Dicke model of 20 + 1 qubits

Qubits with Pauli matrices X, Y, Z form groups of N = 20 and 1, and Σₛ sums over group s. They couple to an untruncated mode through q = a + a† and yₛ = ΣₛXᵢ/√Nₛ. In units of a's quantum,
H = a†a + 0.125Σ₁Zᵢ + 0.5Σ₂Zᵢ + 0.3qy₁ + 0.25qy₂.
Enclose the ground energy E over all spin sectors, and ⟨q²⟩.

Bounds are rounded outwards (lower ones down, upper ones up), and product states' energies are rounded up. Gaps come from the printed numbers.

With |A|² = A†A, a†a = |a − a†|²/4 + q²/4 − 1/2, so the commuting coordinates x = (q, y₁, y₂) have the potential xᵀKx/4, with K = [1, 0.6, 0.5; 0.6, 0, 0; 0.5, 0, 0]. The qubits' splittings are Δ = 0.25, 1. If each group were an oscillator (Holstein–Primakoff), the squared frequencies would be the eigenvalues of diag(1, 0.25, 1)(K + diag(0, 0.25, 1)), so z³ − 2.0625z² + 0.785z + 0.043125 = 0 and z ≈ −0.0486, 0.580, 1.53. A negative root means that ⟨X⟩ = 0 is unstable at large N, so there is no estimate. A product state with ⟨X⟩ = 0.809, 0.789, and each mode in its best Gaussian state, gives E ≤ −3.4218. Ritz's method on 992 permutation-symmetric states about ⟨X⟩ = 0 gives E ≤ −3.4601, a gain of C ≈ 0.0383.

From below, subtract |A|²/4 for one operator A on each mode and each qubit, as if the ground state were a Gaussian in x.
For a: A = (a − a†) + 0.973q + 0.617y₁ + 0.315y₂. Its commutator leaves (0.973 − 1)/2 = −0.0135.
For a qubit of group 1: A = −icY + 0.653(X − y₁/√20) + (0.156q + 0.145y₁ − 0.072y₂)/√20. Its own X has the weight 0.653 + (0.145 − 0.653)/20 = 0.6276, so c = 0.25/0.6276 ≈ 0.39834 makes the commutator supply 0.125Z. In the sum over the group, Σ(X − y/√N)² = N − y² and its cross terms cancel, so the group costs 20(c² + 0.653²)/4 ≤ 2.9255.
For the single qubit: A = −icY + 0.163q − 0.148y₁ + 1.245y₂, with c = 1/1.245. Adding 1.287²(y₂² − 1)/4 = 0 makes its cost (c² + 1.287²)/4 ≤ 0.5754.
Let W's rows be the linear forms in x that end each A. What is left of K is
K + diag(0, 0.653², 1.287²) − WᵀW = [0.002366, 0.001163, 0.001802; 0.001163, 0.002791, 0.000345; 0.001802, 0.000345, 0.001935].
That is positive semidefinite, with the nonzero pivots 0.0024, 0.0022, 4.3e-4, so E ≥ −0.0135 − 2.9255 − 0.5754 = −3.5144.

With more digits, and with parts of W left out:
restriction | lower bound | gap/C | time
no x in the mode's A (adiabatic) | −3.922 | 12 | 10 ms
W diagonal | −4.295 | 22 | 10 ms
no q in the qubits' A | −3.526 | 1.7 | 10 ms
no y in the mode's A | −3.886 | 11 | 20 ms
no restriction | −3.5073 | 1.2 | 20 ms

Re-optimized squares give H + 0.05q² ≥ −3.2289 and H − 0.05q² ≥ −4.0004. Subtracting E ≤ −3.4601 and dividing shows 4.624 ≤ ⟨q²⟩ ≤ 10.806 in the ground state, where a's vacuum has 1.

With one thing changed, and C taken afresh in each row:
change | product state's ⟨X⟩ | its energy | oscillator estimate | E | gap/C
mode–qubit couplings × 0.25 | 0, 0 | −3.0000000 | −3.0066493 | [−3.0066372, −3.0066343] | 4.4e-4
× 0.5 | 0, 0 | −3.000000 | −3.029645 | [−3.029339, −3.029265] | 0.0025
× 0.75 | 0, 0 | −3.0000 | −3.0981 | [−3.0882, −3.0858] | 0.028
× 1.5 | 0.966, 0.961 | −6.094 | unstable | [−6.138, −6.105] | 3.0
× 2 | 0.989, 0.988 | −10.3554 | unstable | [−10.3805, −10.3593] | 5.4
each N × 4 | 0.809, 0.789 | −13.687 | unstable | [−13.771, −13.722] | 1.4
each N × 20 | 0.809, 0.789 | −68.437 | unstable | [−68.521, −68.472] | 1.4